Moment hierarchy for a compass-type model on the honeycomb lattice with third-neighbour bonds, K = (1, 0.3)

Spins 1/2 with Pauli matrices σ = (X, Y, Z) sit on the infinite honeycomb lattice with third-neighbour bonds. Its 2D cell has two sites (A1, A2), and A2(−1,0) is A2 shifted by (−1,0) cells. Each cell's six bonds form two symmetry classes:
class 1, K₁ = 1: x-bonds A1–A2, A1–A2(−1,0), A1–A2(0,−1) (first neighbours, making a connected net)
class 2, K₂ = 0.3: y-bonds A1–A2(1,−1), A1–A2(−1,1), A1–A2(−1,−1) (third neighbours, making separate nets)
H = Σ K σᵞᵢσᵞⱼ counts each bond once. Here γ is the bond's own axis. Bound the ground-state energy per site, e.

Bounds and proved ranges are rounded outwards (lower ends down, upper ends up). Gaps and percentages come from the printed numbers.

Let k₁, k₂ be the means of ⟨σᵞσᵞ⟩ over each class. Then e = 1.5 k₁ + 0.45 k₂. Squares give a first bound. Products are symmetrized, so that anticommuting strings cancel, and a string outside H is bounded by ±1.
Call A1 site 0 and A2, A2(−1,0), A2(0,−1), A2(1,−1), A2(−1,1), A2(−1,−1) sites 1 to 6, with T₁ = X₀X₁+X₀X₂+X₀X₃ and T₂ = Y₀Y₄+Y₀Y₅+Y₀Y₆. For V = 3.1 + T₁ + 0.3 T₂,
  0 ≤ V² = 9.61 + 6.2 T₁ + 1.86 T₂ + T₁² + 0.6 T₁T₂ + 0.09 T₂².
On average T₁ = 3k₁, T₂ = 3k₂, T₁² ≤ 9, T₁T₂ = 0 and T₂² ≤ 9, so 18.6 k₁ + 5.58 k₂ ≥ −19.42.
Multiplying by 5/62 gives e ≥ −1.5662.

Any state bounds e from above. These repeat a unit along the given cell vectors, perhaps with commuting or disjoint gates on top, so that interval arithmetic can evaluate them on the infinite lattice.
optimized unit | repeated by | e ≤
two unentangled spins | (1,0) (0,1) | −1.5 + 10⁻⁶
two spins with 6 commuting gates exp(−iθSᶻSᶻ), one a bond, in local axes | (1,0) (0,1) | −1.5112
one 16-site cluster | (3,−2) (1,2) | −1.5056
one 16-site cluster joined by four 4-site gates | (2,−2) (1,3) | −1.5075

The matrix ⟨P†Q⟩ over any list of operators is positive semidefinite in every state. A ground state averaged over symmetries keeps its energy, so entries can be equated under translations and 12 point operations, and many vanish or coincide by spin symmetries and time reversal. Optimizing over the remaining entries, or moments, is a semidefinite program, whose dual certificate is verified in interval arithmetic. The list is centred on A1, with 1 included, and reach is the sum of an operator's sites' distances from the centre, in bonds. For example, with A1, A2, A2(1,−1), A2(−1,0) as sites 0 to 3, the matrix's real part includes
P \ Q | X₀ | X₁ | X₃ | iZ₀Y₂
X₀ | 1 | k₁ | k₁ | k₂
X₁ | k₁ | 1 | ⟨X₁X₃⟩ | 0
X₃ | k₁ | ⟨X₁X₃⟩ | 1 | 0
iZ₀Y₂ | k₂ | 0 | 0 | 1

rung | operators added (how many) | moments | e ≥ | relative gap to −1.5112 | uncertified k₁, k₂ | seconds
1 | X, Y, Z to reach 1 (21); H's own bond strings to reach 1 (6) | 9 | −1.5661 | 3.6% | −0.96, −0.29 | <0.1
2 | X, Y, Z to reach 3 (165); H's own bond strings to reach 3 (36) | 102 | −1.5661 | 3.6% | −0.96, −0.29 | <0.1
3 | other Pauli strings on bonds to reach 3 (288) | 382 | −1.5133 | 0.14% | −0.99, −0.06 | 0.3
4 | products of spins two steps apart to reach 2 (297) | 1098 | −1.5118 | 0.040% | −0.99, −0.05 | 1
5 | three-spin products to reach 2 (405) | 1241 | −1.5114 | 0.013% | −0.99, −0.05 | 3
6 | H's own bond strings to reach 5 (114); three-spin products to reach 4 (1701) | 4329 | −1.5114 | 0.013% | −0.99, −0.05 | 40
Three-spin products live on connected triples.

Starting from rung 5's −1.5114, each group of operators is either dropped or extended by one shell, and the extensions' gains were used to choose rung 6:
operators | e ≥ if dropped | next reach (how many) | moments | e ≥ if extended
X, Y, Z | −1.5115 | 4 (291) | 1992 | −1.5114
H's own bond strings | −1.5114 | 5 (114) | 1665 | −1.5114
other Pauli strings on bonds | −1.5115 | 5 (912) | 2471 | −1.5114
products of spins two steps apart | −1.5115 | not run | – | –
three-spin products | −1.5118 | 3 (1215) | 1733 | −1.5114

Rung 5 raises the −1.5662 worked out above to −1.5114, with a separate certificate that isn't printed. So −1.5114 ≤ e ≤ −1.5112. Diagonalizing 16 sites with periods (3,−2) (1,2) gives an uncertified −1.5114. Minimizing and maximizing a mean under rung 5 and e ≤ −1.5112 bounds it too.
symmetry-averaged mean | rung 6, uncertified | best trial state | proved range
k₁ | −0.992 | −0.993 | −0.995 to −0.990
k₂ | −0.051 | −0.050 | −0.058 to −0.044

At other values of K₂, rung 5 and a state with commuting gates, its repeating unit and angles chosen afresh for each row, give these bounds, beside the rung's uncertified means:
K₂ | e ≥ | e ≤ | relative gap | k₁ | k₂
−0.3 | −1.5114 | −1.5112 | 0.013% | −0.99 | 0.05
−0.1 | −1.5013 | −1.5012 | 0.0067% | −1.00 | 0.02
0.1 | −1.5013 | −1.5012 | 0.0067% | −1.00 | −0.02
0.5 | −1.5324 | −1.5310 | 0.091% | −0.98 | −0.09
0.7 | −1.5665 | −1.5604 | 0.39% | −0.94 | −0.14
1.1 | −1.7956 | −1.7610 | 2.0% | −0.26 | −0.85